Proving Temple's hypothesis for ¹Σ⁺, ³Σ⁺ and ³Π in LiH₃⁴⁺ (line, R = 1.5 bohr)

Two electrons move in the continuum around fixed nuclei: H(1), Li, H(2) and H(3) lie on a line in that order, with spacing R, where R = 1.5. In atomic units Ĥ = h₁ + h₂ + 1/r₁₂, with h = −∇²/2 − 1/r_H(1) − 3/r_Li − 1/r_H(2) − 1/r_H(3). Energies omit the nuclear repulsion, 1/1.5 + 2·3/1.5 + 1/3 + 3/3 + 1/4.5 ≈ 6.222. The point group is C∞v, of whose rotations about the z axis only multiples of 45° are used to sort the states. In each of the sectors ¹Σ⁺ (totally symmetric), ³Σ⁺ and ³Π (transforming like x), the levels are E₀ ≤ E₁ ≤ …, with each multiplet counted once. How much repulsion must a bound on E₁ keep for Temple's inequality to bound E₀?

Bounds are rounded outwards (lower ones and ρ down, upper ones up). Gaps and widths come from the printed numbers, and the gaps are rounded up.

For a normalized ψ of K symmetrized correlated Gaussians, λ = ⟨Ĥ⟩ is an upper bound and r = (Ĥ − λ)ψ is the residual. If λ < ρ ≤ E₁, then (Ĥ − E₀)(Ĥ − ρ) ≥ 0, which gives Temple's E₀ ≥ λ − ‖r‖²/(ρ − λ). Even with half its kinetic energy, h is certified to stay above −11.9. So with T the electrons' kinetic energy and any s > 0, Ĥ + c ≥ (T + s)/2 for c = 23.8 + s/2. Dividing the product by Ĥ + c discounts the residual's short wavelengths, and gives the weighted bound E₀ ≥ λ − μ(ρ + c)/(ρ − λ) for a certified μ ≥ 2⟨r|(T + s)⁻¹|r⟩. Both norms are rounded up far enough to cover the rounding of λ.

The states of h below −1.12 are counted by the eigenvalues above 1 of its Birman–Schwinger kernel. Expanding that in 1540 Sturmians, with a bound on the rest, shows that eigenvalue number 19 is at most 0.965, so there are only 18: 8×σ + 4×π + δ. Gaussian orbitals |i⟩ approximate those, and 3×π + 6×σ + δ more, marked °, allow for correlation. Bounds on their residuals prove h ≥ Σ eᵢ|i⟩⟨i| − 1.12(1 − P), where P projects on all 32. These are the main ones used below, with their radius about the centre of charge, their mean inverse distance from each kind of centre (which shows where they sit) and their e:

orbital | √⟨r²⟩ | ⟨1/r_H(1)⟩ | ⟨1/r_Li⟩ | ⟨1/r_H(2)⟩ | ⟨1/r_H(3)⟩ | e
1σ | 0.760 | 0.67 | 3.00 | 0.67 | 0.33 | −6.171
2σ | 1.44 | 0.50 | 0.78 | 1.28 | 0.58 | −3.189
3σ | 2.00 | 1.15 | 0.86 | 0.50 | 0.34 | −2.750
1π | 1.57 | 0.53 | 0.86 | 0.58 | 0.33 | −2.510
4σ | 2.3 | 0.32 | 0.60 | 0.65 | 0.99 | −2.126
5σ | 2.4 | 0.56 | 0.52 | 0.63 | 0.42 | −1.796
2π | 2.3 | 0.43 | 0.50 | 0.55 | 0.43 | −1.717
6σ | 3.4 | 0.54 | 0.50 | 0.33 | 0.26 | −1.391
3π | 3.2 | 0.39 | 0.47 | 0.37 | 0.28 | −1.391
8σ | 3.8 | 0.30 | 0.43 | 0.45 | 0.43 | −1.164
4π | 3.3 | 0.35 | 0.36 | 0.37 | 0.38 | −1.160
5π° | 2.0 | 0.48 | 0.82 | 0.76 | 0.38 | −0.858
10σ° | 2.3 | 0.71 | 1.10 | 0.71 | 0.88 | −0.559
6π° | 2.4 | 0.48 | 1.01 | 0.55 | 0.31 | −0.524
11σ° | 2.5 | 1.61 | 0.94 | 0.47 | 0.31 | −0.357
14σ° | 1.5 | 1.04 | 1.68 | 1.02 | 0.53 | 1.374

Without repulsion a configuration has its bare energy, the sum of its e. A state with an electron outside P is only known to lie above −6.171 − 1.12 = −7.291, a ceiling on every bound from these orbitals. Bazley's projection restores part of the repulsion: by Cauchy–Schwarz, 1/r₁₂ is at least the operator that is (Q r₁₂ Q)⁻¹ on a set Q of configurations and 0 elsewhere, so that replacement lowers every level. A bound is set either by an eigenvalue of the matrix inside Q or by something left outside. Q starts from the lowest two configurations. Each later step adds the lowest one outside if that holds the bound down, and otherwise the one that gains most at that step. The first few give a certificate: with their bare energies D on a diagonal and a rounded matrix M ≥ Q r₁₂ Q, completing squares in D + M⁻¹ − x leaves as many negative ones as there are eigenvalues below x. That is done with the exact M⁻¹ and shown rounded, without terms under 0.0005, and rounding M and x can leave it a little below the table's row for the same configurations. The conclusions use each table's last row, and not these short certificates. Each table also shows how far below λ the two bounds on E₀ fall with that ρ, rounded up.

¹Σ⁺ has 14·15/2 (σ⊗σ) + 7·8/2 (π⊗π) + 2·3/2 (δ⊗δ) = 136 configurations. With K = 256 (57 s), λ = −10.6270833, ‖r‖² = 0.313, s = 5, c = 26.3 and μ = 1.14×10⁻⁶.

added to Q | its bare energy | ρ set by | ρ | ρ − λ | Temple gap | weighted gap
nothing |  | 1σ 2σ | −9.360 | 1.2670833 | 0.248 | 0.0000153
(1σ)² | −6.171 − 6.171 = −12.342 | 1σ 2σ | −9.360 | 1.2670833 | 0.248 | 0.0000153
1σ 2σ | −6.171 − 3.189 = −9.360 | 1σ 3σ | −8.921 | 1.7060833 | 0.184 | 0.0000117
1σ 3σ | −6.171 − 2.750 = −8.921 | Q's matrix | −8.732 | 1.8950833 | 0.166 | 0.0000106
1σ 4σ | −6.171 − 2.126 = −8.297 | Q's matrix | −8.714 | 1.9130833 | 0.164 | 0.0000105
1σ 5σ | −6.171 − 1.796 = −7.967 | Q's matrix | −8.709 | 1.9180833 | 0.164 | 0.0000105
1σ 8σ | −6.171 − 1.164 = −7.335 | Q's matrix | −8.705 | 1.9220833 | 0.163 | 0.0000105
all 136 |  | Q's matrix | −8.659 | 1.9680833 | 0.160 | 0.0000103

Dropping the repulsion already gives ρ > λ. For the first three, with x = −8.733:

rows of M | rows of M⁻¹, to four decimals | diagonal of D + M⁻¹ − x
0.732  −0.089  −0.198 | 1.4165  0.0607  0.1589 | −2.1925
−0.089  1.604  0.181 | 0.0607  0.6336  −0.0605 | 0.0066
−0.198  0.181  1.696 | 0.1589  −0.0605  0.6146 | 0.4266

The quadratic form is about −2.193(v₁ − 0.028v₂ − 0.072v₃)² + 0.438(v₃ − 0.128v₂)² + 0.0011v₂². Outside Q nothing is below 1σ 4σ at −8.297, so E₁ ≥ −8.733, against the table's −8.732.

³Σ⁺ has 14·13/2 (σ⊗σ) + 7·6/2 (π⊗π) + 2·1/2 (δ⊗δ) = 113 configurations. With K = 256 (55 s), λ = −8.715136, ‖r‖² = 0.307, s = 5, c = 26.3 and μ = 1.03×10⁻⁵.

added to Q | its bare energy | ρ set by | ρ | ρ − λ | Temple gap | weighted gap
nothing |  | 1σ 3σ | −8.921 | −0.205864 | no bound | no bound
1σ 2σ | −6.171 − 3.189 = −9.360 | Q's matrix | −8.773 | −0.057864 | no bound | no bound
1σ 3σ | −6.171 − 2.750 = −8.921 | Q's matrix | −8.340 | 0.375136 | 0.819 | 0.000494
1σ 6σ | −6.171 − 1.391 = −7.562 | Q's matrix | −8.325 | 0.390136 | 0.787 | 0.000475
1σ 11σ° | −6.171 − 0.357 = −6.528 | Q's matrix | −8.320 | 0.395136 | 0.777 | 0.000469
1σ 10σ° | −6.171 − 0.559 = −6.730 | Q's matrix | −8.314 | 0.401136 | 0.766 | 0.000462
1σ 14σ° | −6.171 + 1.374 = −4.797 | Q's matrix | −8.310 | 0.405136 | 0.758 | 0.000458
all 113 |  | Q's matrix | −8.286 | 0.429136 | 0.716 | 0.000433

In this order it takes two configurations to lift ρ above λ. For the first three, with x = −8.326:

rows of M | rows of M⁻¹, to four decimals | diagonal of D + M⁻¹ − x
1.703  −0.145  −0.105 | 0.5937  0.0559  0.0284 | −0.4403
−0.145  1.751  −0.416 | 0.0559  0.5957  0.0842 | 0.0007
−0.105  −0.416  3.012 | 0.0284  0.0842  0.3446 | 1.1086

The quadratic form is about 1.109(v₃ + 0.026v₁ + 0.076v₂)² − 0.441(v₁ − 0.122v₂)² + 0.0009v₂². Outside Q nothing is below 1σ 4σ at −8.297, so E₁ ≥ −8.326, against the table's −8.325.

³Π has 14·7 (σ⊗π) + 7·2 (π⊗δ) = 112 configurations. With K = 256 (100 s), λ = −7.972567, ‖r‖² = 0.296, s = 5, c = 26.3 and μ = 1.50×10⁻⁵. This ψ also reaches ³Φ, which Bazley's bound puts above −7.291.

added to Q | its bare energy | ρ set by | ρ | ρ − λ | Temple gap | weighted gap
nothing |  | 1σ 2π | −7.888 | 0.084567 | 3.51 | 0.003266
1σ 1π | −6.171 − 2.510 = −8.681 | 1σ 2π | −7.888 | 0.084567 | 3.51 | 0.003266
1σ 2π | −6.171 − 1.717 = −7.888 | 1σ 3π | −7.562 | 0.410567 | 0.721 | 0.000685
1σ 3π | −6.171 − 1.391 = −7.562 | Q's matrix | −7.463 | 0.509567 | 0.581 | 0.000555
1σ 5π° | −6.171 − 0.858 = −7.029 | Q's matrix | −7.447 | 0.525567 | 0.564 | 0.000539
1σ 4π | −6.171 − 1.160 = −7.331 | Q's matrix | −7.445 | 0.527567 | 0.562 | 0.000537
1σ 6π° | −6.171 − 0.524 = −6.695 | Q's matrix | −7.444 | 0.528567 | 0.561 | 0.000536
all 112 |  | Q's matrix | −7.437 | 0.535567 | 0.553 | 0.000529

Dropping the repulsion already gives ρ > λ. For the first three, with x = −7.464:

rows of M | rows of M⁻¹, to four decimals | diagonal of D + M⁻¹ − x
1.565  −0.159  −0.420 | 0.6676  0.0366  0.0928 | −0.5494
−0.159  2.383  0.204 | 0.0366  0.4242  −0.0242 | 0.0002
−0.420  0.204  2.941 | 0.0928  −0.0242  0.3550 | 0.2570

The quadratic form is about −0.549(v₁ − 0.067v₂ − 0.169v₃)² + 0.273(v₃ − 0.066v₂)² + 0.0014v₂². Outside Q nothing is below 1σ 4π at −7.331, so E₁ ≥ −7.464, against the table's −7.463.

Below, E₀ is enclosed by λ and the smallest gap. Separate Ritz calculations bound E₁ from above. The width of E₀'s enclosure is given relative to the ionization energy (the ion's ground energy, from a separate trial function, less this level's upper bound: −6.170 + 10.627 = 4.457 for ¹Σ⁺, −6.170 + 8.715 = 2.545 for ³Σ⁺, −6.170 + 7.972 = 1.802 for ³Π).

sector | leading configurations of E₀ → E₁ (uncertified) | E₀ | width | E₁ | E₁ − E₀
¹Σ⁺ | (1σ)² (96%) → 1σ 2σ (92%) | [−10.6270936, −10.6270833] | 0.00023% | [−8.659, −8.641] | [1.968, 1.987]
³Σ⁺ | 1σ 2σ (95%) → 1σ 3σ (96%) | [−8.715569, −8.715136] | 0.017% | [−8.286, −8.275] | [0.429, 0.441]
³Π | 1σ 1π (95%) → 1σ 2π (96%) | [−7.973096, −7.972567] | 0.029% | [−7.437, −7.414] | [0.535, 0.560]

The second Ritz value of ψ's Gaussians, −8.633 in ¹Σ⁺, is above E₁ and would be a false ρ. The lowest triplet is ³Σ⁺, as the same methods give ³Π ≥ −7.973096 and at least −7.291 in every other sector.